Bose–Hubbard model on the dice lattice at filling 1

Each site of the infinite dice lattice (a triangular array of A sites, with a B site in every triangle joined to its corners) holds any number of bosons, n = b†b. An A site (1/3 of all) has 6 neighbours, and a B site has 3 neighbours.
H = −Σ_⟨ij⟩ K_ij + Σ u_i, with K_ij = b_i†b_j + h.c. and u = (3/2)n(n − 1).
Bound e, the lowest energy per site at mean density ⟨n⟩ = 1.

Bounds and percentage ranges are rounded outwards (lower ends down, upper ends up). Gaps and other percentages come from the printed numbers.

Anderson's bound writes H as a sum of overlapping cluster Hamiltonians h, each at least its lowest level. A chemical potential handles the density: replacing u by v = u + 1.5n shifts e by 1.5. Each h conserves N = Σ n, so small N can be diagonalized (levels at or near the minimum are rounded down, to certified floors). For the tail of large N, h is bounded by a sum of one-site floors, since ±K_ij ≤ n_i + n_j.
A bond, from A to B, has h = −K₁₂ + (1/6)v₁ + (1/3)v₂. On |0, 2⟩, |1, 1⟩, |2, 0⟩ it is [2, −√2, 0; −√2, 3/4, −√2; 0, −√2, 1]. For N = 0…4 the lowest levels are 0, −0.633, −0.9521, −0.949, −0.62. For whole n the floor is 0.25n² − n ≥ 0.6n − 2.55 on A and 0.5n² − n ≥ 0.6n − 1.2 on B, so h ≥ 0.6N − 3.75, which is at least −0.75 from N = 5 on. So e ≥ −1.5 + 2 × (−0.9521) ≥ −3.405.

For the star of bonds around an A site, let h be u + 1.7n at the centre, plus the mean of 2u + 3.4n − 6K over its 6 neighbours. For N = 0…9 the lowest levels are 0, −1.381, −2.385, −3.13, −3.664, −4.01, −4.18, −4.1793, −4.011, −3.677, and none is below −3.179 from there to N = 14. For whole n the floor is 1.5n² − 5.8n ≥ 0.9n − 7.4 on the centre and 0.5n² − (14/15)n ≥ 0.9n − 5/3 on each of 6 tips, so h ≥ 0.9N − 17.4, which is at least −3.9 from N = 15 on. The stars add up to H with u replaced by u + 1.7n, so e ≥ −1.7 + 1/3 × (−4.18) ≥ −3.094.

Trial states bound e from above. The best Gutzwiller product of one-site states that was found has probabilities P(0), P(1), … ≈ 0.193, 0.436, 0.283, 0.077, 0.010, 0.001, <0.001, … with |⟨b⟩| = 1.11 on A, and 0.343, 0.476, 0.160, 0.020, 0.001, <0.001, … with |⟨b⟩| = 0.90 on B. From its unrounded amplitudes, on-site energy 1.041 and hopping −3.992 give e ≤ −2.951. Products of clusters of 2 and 1 sites, holding 1/6 of the bonds, give −2.956. Those of 4 sites, holding 5/12 of the bonds, give −2.965.

In the table, a cluster's bonds first have equal weights within a class, each with its share of its ends. Then each u, n and bond gets its own weight. The chemical potential is optimized for every entry. Sectors up to the listed N (lower for a row's smaller clusters) are certified one by one, on symmetric states, which hold the lowest level by Perron–Frobenius. Gaps from the reweighted bounds to −2.965 are relative to T = 3.99, the size of the hopping energy in the cluster product.
clusters | sites | N ≤ | states in the largest sector | e ≥ (equal) | e ≥ (reweighted) | gap | seconds
bonds | 2 | 24 | 25 | −3.404 | −3.404 | 11% | 0.1
4-rings | 4 | 10 | 91 | −3.174 | −3.174 | 5.2% | 0.1
two 4-rings on one bond | 6 | 15 | 7872 | −3.114 | −3.106 | 3.5% | 3
stars | 7, 4 | 21 | 1844 | −3.117 | −3.094 | 3.2% | 2

Once averaged over the lattice's symmetries, a state has the same ⟨n⟩, ⟨u⟩ and ⟨K⟩ throughout each class, and reweighting exploits that. The optimum of the equally weighted stars has these uncertified averages:
part | averages | its best share of the class's u or K
α: 1 A site of degree 6 | ⟨n⟩ = 1.27, ⟨u⟩ = 1.60 | 0.99
β: 6 B sites of degree 1 | ⟨n⟩ = 0.82, ⟨u⟩ = 0.53 | 0.99
6 bonds α–β | ⟨K⟩ = 1.96 | 0.99
γ: 1 B site of degree 3 | ⟨n⟩ = 0.91, ⟨u⟩ = 0.70 | 0.01
δ: 3 A sites of degree 1 | ⟨n⟩ = 1.36, ⟨u⟩ = 1.70 | 0.01
3 bonds γ–δ | ⟨K⟩ = 2.15 | 0.01
After reweighting, and leaving out any cluster whose bonds get almost no weight, ⟨u⟩ = 1.69 on A sites, ⟨u⟩ = 0.58 on B sites and ⟨K⟩ = 2.02 on bonds. Leaving the weights of n, of u or of the bonds unoptimized gives −3.108, −3.113 or −3.109. With all weights free, also making equivalent sites agree on every P(n) up to n = 4 adds nothing visible. Thus −3.094 ≤ e ≤ −2.965, and the Gutzwiller bound is too high by 0.35% to 3.6% of T.

With the hopping scaled by s, using reweighted stars:
s | e ≥ | Gutzwiller e ≤ | its largest |⟨b⟩|
1/4 | −0.314 | −0.220 | 0.88
1/2 | −1.140 | −1.029 | 1.02
3/4 | −2.095 | −1.967 | 1.08
5/4 | −4.113 | −3.958 | 1.13
3/2 | −5.144 | −4.979 | 1.14
2 | −7.226 | −7.045 | 1.16
As e is concave in s, the true hopping energy at s = 1 is at least (−7.226 + 2.965)/1 = −4.261 and at most (−2.965 + 1.14)/0.5 = −3.65.